Bounds on the magnetization of the Hubbard model on a chain with four-rings, hexagons and four sites per cell at n = 1

Spin-½ electrons move on an infinite one-dimensional lattice with sites A, B, C and D in each cell. Each cell's bonds, with the far end's cell offset in brackets, are of four types:
  α: A–B, B–D(1)
  β: A–C, D–C(1)
  γ: A–D
  δ: B–B(1)
Coordination numbers are 3 for A and D, 4 for B, and 2 for C.

  H = −Σ_bonds t T_ij + Σ_sites (U/2) q_i²,

with T_ij = Σ_σ (c†_iσ c_jσ + h.c.) and q_i = n_i − 1. Here t = 1 and U = 16. There is n = 1 electron per site. Let m be twice the total Sᶻ per site, and e(m) the lowest energy per site at that m. How large can m be in a ground state, with and without a field term −b m?

Bounds are rounded outwards (lower ones down, upper ones up), the lines' intercepts down and trial values Φ up; a tiny safety margin can shift even round values. Percentages come from the printed numbers, and the percentage of saturation is rounded up.

Lower bounds come from Anderson's argument. In a symmetry-averaged state equivalent terms have equal means, so one cell of H − 2bSᶻ has the same mean as any cluster operator h with the same total coefficient for each type of term. That mean is at least the lowest level of h over all particle numbers, or the sum of these if several clusters share h. The equivalent sites are A ~ D. The coefficients are optimized on the sites A0 B0 C0 D0 (I) and A0 B0 B1 D1 (II), and then on A0 B0 D0 A1 B1 C1 D1, there with T_ij and S_i·S_j allowed on further pairs (S_i the spin at i), in 4 s a point. Sites are named by position, so B1 is site B of cell 1. Upper bounds are from matrix-product states of bond dimension up to 56. The gap between the two is given relative to the energy 0.226 that the lowest trial state gains over uncorrelated sites, filled at random so as to minimize just the on-site terms. These have energy 0.

At m = 1/4, with sites numbered from 1 as listed, the coefficients on four sites, at b = 0.19, round to
  h on I = −0.99 T_12 − 2 T_13 − T_14 + 15.01 q_1² + 0.67 q_4² − 0.05 q_2² + 8 q_3² − 0.7 Sᶻ_1 − 0.05 Sᶻ_4 − 0.02 Sᶻ_2 − 0.38 Sᶻ_3.
  h on II = −1.01(T_12 + T_24)/2 − T_23 + 0.32(q_1² + q_4²)/2 + 6.75 q_2² + 1.3 q_3² − 0.01(Sᶻ_1 + Sᶻ_4)/2 − 0.23 Sᶻ_2 − 0.13 Sᶻ_3.
With 0, 1, 2, … electrons the lowest levels are about 23.63, 7.63, −0.23, −0.959, −0.958, −0.959, −0.23, 7.63, 23.63 on I; 8.37, 1.26, −0.27, −0.47, −0.615, −0.47, −0.27, 1.26, 8.37 on II. The proved minima give e ≥ [−0.9590 − 0.6153 + 0.19]/4 ≥ −0.347. A separate certificate, not shown, has less rounded coefficients, and its own minima over all particle numbers give −0.346.

At m = 5/6, the coefficients on four sites, at b = 0.67, round to
  h on I = −0.64 T_12 − 2 T_13 − T_14 + 9.65 q_1² + 1.02 q_4² − 0.02 q_2² + 8 q_3² − 1.47 Sᶻ_1 − 0.41 Sᶻ_4 − 0.12 Sᶻ_2 − 1.34 Sᶻ_3.
  h on II = −1.36(T_12 + T_24)/2 − T_23 + 5.33(q_1² + q_4²)/2 + 8.14 q_2² − 0.12 q_3² − 0.8(Sᶻ_1 + Sᶻ_4)/2 − 0.73 Sᶻ_2 − 0.49 Sᶻ_3.
The levels are about 18.65, 6.86, −0.56, −1.675, −1.670, −1.675, −0.56, 6.86, 18.65 on I; 13.35, 4.57, 1.71, −1.007, −1.010, −1.007, 1.71, 4.57, 13.35 on II. The proved minima give e ≥ [−1.6750 − 1.0101 + 0.67 × 10/3]/4 ≥ −0.113. A separate certificate with less rounded coefficients gives −0.112.

The table's other lower bounds, including all those on 7 sites, come from separate certificates that are not shown. Unless stated otherwise, what follows uses the better lower bound in each row. Full polarization is m = 1. Each certificate holds at every m, as a line of slope b below e(m).
m | lower bound, 4 sites | lower bound, 7 sites | upper bound | gap | the better bound's line
0 | −0.373 | −0.302 | −0.226 | 34% | −0.302
1/4 | −0.346 | −0.280 | −0.207 | 32% | −0.32 + 0.16m
1/2 | −0.282 | −0.231 | −0.164 | 30% | −0.362 + 0.261m
2/3 | −0.213 | −0.186 | −0.120 | 29% | −0.372 + 0.278m
3/4 | −0.168 | −0.160 | −0.095 | 29% | −0.638 + 0.637m
5/6 | −0.112 | −0.107 | −0.067 | 18% | −0.638 + 0.637m
The fully polarized state is a single product state, with e(1) = 0 exactly.

Without a field, no line may lie above a trial energy at the ground state's m. Here the state with m = 0 reaches −0.226, so m ≤ (−0.226 + 0.362)/0.261 ≤ 0.53. That is 53% of saturation at most. The lattice is bipartite with equal sublattices and half filled, so by Lieb's theorem finite periodic samples of even length have singlet ground states. By convexity and spin reversal e(0) is the minimum, so full polarization costs at least 0.000 + 0.226 = 0.226 and at most 0.000 + 0.302 = 0.302 per site. To beat the state with m = 5/6, saturation needs b ≥ (0.000 + 0.067)/(1/6) ≥ 0.402.

In a field, m minimizes e − bm. A line a + sm and a trial value Φ of e − bm then require a + (s − b)m ≤ Φ.
  At b = 0.1 the state with m = 1/4 reaches −0.232, so m ≤ (−0.232 + 0.638)/(0.637 − 0.1) ≤ 0.76.
  At b = 0.3 the state with m = 2/3 reaches −0.320, so m ≥ (−0.320 + 0.302)/(0 − 0.3) ≥ 0.06 and m ≤ (−0.320 + 0.638)/(0.637 − 0.3) ≤ 0.95.
  At b = 0.4 the state with m = 5/6 reaches −0.400, so m ≥ (−0.400 + 0.320)/(0.16 − 0.4) ≥ 0.33.
  At b = 0.5 the state with m = 1 reaches −0.500, so m ≥ (−0.500 + 0.362)/(0.261 − 0.5) ≥ 0.57.

Convexity also brackets the field that holds a given m between chords (lower limits under 0.01 are left out):
  m = 1/4: b ≤ (−0.067 + 0.280)/(7/12) ≤ 0.37
  m = 1/2: b ≤ (0.000 + 0.231)/0.5 ≤ 0.47
  m = 2/3: b ≥ (−0.186 + 0.226)/(2/3) ≥ 0.06 and b ≤ (0.000 + 0.186)/(1/3) ≤ 0.56
  m = 3/4: b ≥ (−0.160 + 0.207)/0.5 ≥ 0.09 and b ≤ (0.000 + 0.160)/0.25 ≤ 0.64
  m = 5/6: b ≥ (−0.107 + 0.207)/(7/12) ≥ 0.17 and b ≤ (0.000 + 0.107)/(1/6) ≤ 0.65